Zero-point energy of ²⁰⁵Tl³²S from local energies

The ²Σ⁺ state of ²⁰⁵Tl³²S, not rotating and with electron spin ignored, is modelled in cm⁻¹ on the whole line by

H = −1.371 d²/dx² + V, V = 16450y² + 100y³ + 3000y⁴, y = 1 − e⁻ˣ < 1.

Here x = 1.5(r − 2.39) for a bond length r in Å, and the reduced mass 27.658 u gives the kinetic coefficient K = 1.371. V was fitted to CCSD(T)/def2-TZVPP energies from 2.18 to 2.78 Å (rms error 2 cm⁻¹ about its unrounded minimum) and made to keep a single well outside that range; the rounded numbers define H.

Enclose the lowest eigenvalue E₀, and test the spectroscopic formulas for ²⁰⁵Tl³²S against it. All claims are about this model, not about experiment.

Bounds, including any figure marked "at least", are rounded outwards (lower ones down, upper ones up). Slacks and percentages come from the printed numbers.

Expanding, V = 16450(x² − 0.9939x³ + 0.7566x⁴ + …). Perturbation theory then gives levels Y₀₀ + ωₑ(v + ½) − ωₑxₑ(v + ½)², with ωₑ = 2√(1.371·16450) = 300.35279, ωₑxₑ = 0.98355 and Dunham's constant Y₀₀ = 0.09271.

A Morse curve D(y − η)² has levels (2v + 1)√(KD)(1 − η) − K(v + ½)². With D = 16477 and η = −1.4×10⁻⁵, V minus that curve is about −3.229×10⁻⁶ − 0.4614y − 27y² + 100y³ + 3000y⁴, which is at least −0.065 (lowest at y = −0.077). So

E₀ ≥ √(1.371·16477)·1.000014 − 1.371/4 − 0.065 ≥ 149.89.

For A = d/dx + W(y), H = K A†A + U with U = V − KW² + K(1 − y)dW/dy, so E₀ ≥ min U. A linear W repeats the Morse comparison. A term wy² in W would cancel the 100y³ at w ≈ 0.333, and keeps U bounded below for |w| < √(3000/1.371) = 46.8. Take

W = −0.497 + 109.63y + 0.32y²,
U ≈ 149.964 − 0.02438y − 28.13y² + 3.806y³ + 3000y⁴.

U has minima 149.899 at y = −0.069 and 149.898 at y = 0.068, so E₀ ≥ 149.89. That is no real gain over the Morse bound. It is still 0.13 under the best upper bound below, 150.0221212. In an uncertified grid solution the discarded K⟨A†A⟩ accounts for 0.00028 cm⁻¹, and the rest is the mean of U above the bound.

From above, take φ = exp(−109.3x − 109.8e⁻ˣ). Integrating by parts, 219.6⟨yⁿ⁺¹⟩ = (1 − n)⟨yⁿ⟩ + n⟨yⁿ⁻¹⟩, so ⟨y⟩ = 0.004554, ⟨y²⟩ = 0.00455373406, ⟨y³⟩ = 2.0736×10⁻⁵ and ⟨y⁴⟩ = 6.202062×10⁻⁵. The kinetic energy is 1.371·109.3/2, and

E₀ ≤ ⟨H⟩ ≈ 74.9251500 + 74.9089253 + 0.0020736 + 0.1860619, at most 150.022211.

The local energy Hφ/φ ≈ 150.193 − 78.83y² + 100y³ + 3000y⁴ has variance σ² = 0.097454. Also V ≥ 16500y² − 1, which puts E₁ above 447.1. Temple's inequality, E₀ ≥ ⟨H⟩ − σ²/(E₁ − ⟨H⟩), then lowers ⟨H⟩ by 0.097454/(447.1 − 150.022211) ≈ 0.0003280, to E₀ ≥ 150.021882.

Now multiply φ by a polynomial F(y). Any positive ψ gives Barta's bound E₀ ≥ min Hψ/ψ, which is the factorization with W = −ψ′/ψ; a linear program chooses F for it. Temple's bound uses the F of lowest energy (Ritz's). Each slack is the distance below 150.0221212, relative to the anharmonic shift |E₀ − ωₑ/2| = 0.154.

degree ≤ | Barta | slack | Temple | slack | Ritz (upper) | time
0 | 149.49 | 346% | 150.021882 | 0.16% | 150.022211 | 100 ms
2 | 149.89 | 86% | 150.02188 | 0.16% | 150.022199 | 400 ms
4 | barely better | – | 150.0221153 | 0.0038% | 150.0221226 | 1.9 s
6 | 150.0170 | 3.3% | 150.0221211 | 6.5×10⁻⁵% | 150.0221212 | 700 ms
8 | 150.02196 | 0.10% | 150.0221211 | 6.5×10⁻⁵% | 150.0221212 | 2.4 s

Barta's certificate for degree ≤ 6 is F = 1 − 0.002166y + 0.0641y² − 0.0407y³ − 2.54y⁴ − 1.647y⁵ + 3.18y⁶. Its local energy dips to 150.01712 at y = −0.133, 150.01710 at y = −0.011, 150.01709 at y = 0.101 and 3171 at y = 1.000, while φ has an rms width of 0.067 in y. Sturm's theorem shows that neither F nor (H − 150.017)(Fφ)/φ has a root with y ≤ 1.

Barta's bound passes Temple's for φ alone at degree 8. For ²⁰⁵Tl³²S the best enclosure is 150.0221211 ≤ E₀ ≤ 150.0221212 cm⁻¹. Hence ωₑ/2 = 150.176 is too high by at least 0.15, ωₑ/2 − ωₑxₑ/4 = 149.9305 is too low by at least 0.091 and ωₑ/2 − ωₑxₑ/4 + Y₀₀ = 150.02322 is too high by at least 0.0010.

Gaps and ratios use the printed bounds unless stated. Intermediate decimals and uncertified values are each rounded from full precision. The final lower bound is the table's at degree 6, and the worked certificates are lower rungs.